Model of an ion on its first red and second blue sidebands: bounds on ⟨a†a⟩

A doublet (σz = ±1, σ₊ = σ₋† = |↑⟩⟨↓|) couples to an untruncated oscillator a. In units of a's quantum,
H = a†a + 0.25σz + 0.4(aσ₊ + a†σ₋) + 0.4(a†²σ₊ + a²σ₋).
Enclose ⟨a†a⟩ in the lowest of the states that H connects to |0,↓⟩ (no quanta).

Bounds are rounded outwards (lower ones down, upper ones up), and pivots are rounded down. Widths come from the printed numbers.

aσ₊ annihilates |0,↓⟩, and a†²σ₊ and a†σ₋ alternately generate |0,↓⟩, |2,↑⟩, |3,↓⟩, |5,↑⟩, |6,↓⟩, …. In this chain d(n) = ⟨n|H|n⟩ and β(n) = ⟨n−1|H|n⟩², counting sites from 0.
|3j,↓⟩: d(2j) = 3j − 0.25, β(2j) = 0.16(3j).
|3j+2,↑⟩: d(2j+1) = (3j+2) + 0.25 = 3j + 2.25, β(2j+1) = 0.16(3j+2)(3j+1).
Thus d = −0.25, 2.25, 2.75, 5.25, 5.75, 8.25, 8.75, 11.25, … and β = 0, 0.32, 0.48, 3.2, 0.96, 8.96, 1.44, 17.6, ….

The lowest state is a trial state for H + εa†a, whose lowest level therefore obeys E(ε) ≤ E(0) + ε⟨a†a⟩. So E(0) is needed from above, and E(±ε) from below. The state ψ = (100, −23, 6, −2) has Σψ² = 10569 and Σdψ² = −2500 + 1190.25 + 99 + 21 = −1189.75, and the links subtract 2(2300√0.32 + 138√0.48 + 12√3.2) ≥ 2836.3, so ⟨H⟩ ≤ (−1189.75 − 2836.3)/10569 ≤ −0.3809. Its own value of a†a, (1058 + 108 + 20)/10569 ≈ 0.112, is no bound.

For ε = 0.05, d(2j) = 3.15j − 0.25 and d(2j+1) = 3.15j + 2.35. For any weight q > 0, a link can lower the energy by at most qψ(n)² + (β/q)ψ(n−1)², by a completed square. So H ≥ diag R, with R(n) = d(n) − q(n) − β(n+1)/q(n+1) and q(0) = 0. The weights q(2j) = 0.64(3j) and q(2j+1) = 0.64(3j+2) give
R(2j) = 3.15j − 0.25 − 0.64(3j) − 0.25(3j+1) = 0.48j − 0.5,
R(2j+1) = 3.15j + 2.35 − 0.64(3j+2) − 0.25 = 1.23j + 0.82.
Beyond site 3, R(n) ≥ R(4) = 0.46 ≥ x = −0.3757, so there the pivots of H − x, eliminated inwards by p(n) = d(n) − x − β(n+1)/p(n+1), are at least q(n). From q(4) = 3.84, rounding down:
p(3): 5.8757 − 0.96/3.84 → 5.6257
p(2): 3.2757 − 3.2/5.6257 → 2.7068
p(1): 2.7257 − 0.48/2.7068 → 2.5483
p(0): 0.1257 − 0.32/2.5483 → 0.0001
All are positive, so E(0.05) ≥ −0.3757.

For ε = −0.05, d(2j) = 2.85j − 0.25 and d(2j+1) = 2.85j + 2.15. The same q gives R(2j) = 0.18j − 0.5 and R(2j+1) = 0.93j + 0.62. Beyond site 3, R(n) ≥ R(4) = −0.14 ≥ x = −0.3872, and from q(4) = 3.84:
p(3): 5.3872 − 0.96/3.84 → 5.1372
p(2): 2.9872 − 3.2/5.1372 → 2.3642
p(1): 2.5372 − 0.48/2.3642 → 2.3341
p(0): 0.1372 − 0.32/2.3341 → 0.0001
So E(−0.05) ≥ −0.3872.

Hence ⟨a†a⟩ ≥ (−0.3757 + 0.3809)/0.05 = 0.104 and ⟨a†a⟩ ≤ (−0.3809 + 0.3872)/0.05 = 0.126. With more digits in the energies, and ⟨a†a⟩ ≈ 0.115 as the scale:
last site kept | ε | lower | upper | width/⟨a†a⟩
1 | ±0.1 | −0.03 | 0.98 | 8.8
1 | ±0.01 | −1.12 | 1.33 | 21
1 | ±0.001 | −12.1 | 12.3 | 212
3 | ±0.1 | 0.10 | 0.60 | 4.3
3 | ±0.01 | 0.103 | 0.126 | 0.20
3 | ±0.001 | 0.01 | 0.22 | 1.8
8 | ±0.1 | 0.104 | 0.128 | 0.21
8 | ±0.01 | 0.1137 | 0.1161 | 0.021
8 | ±0.001 | 0.11472 | 0.11496 | 0.0021

The curvature −E″(0) ≈ 0.23 adds about 0.23|ε| to the width at small ε, while errors in the energies are divided by |ε|. From the row with last site 8 and ε = ±0.001, 0.11472 ≤ ⟨a†a⟩ ≤ 0.11496.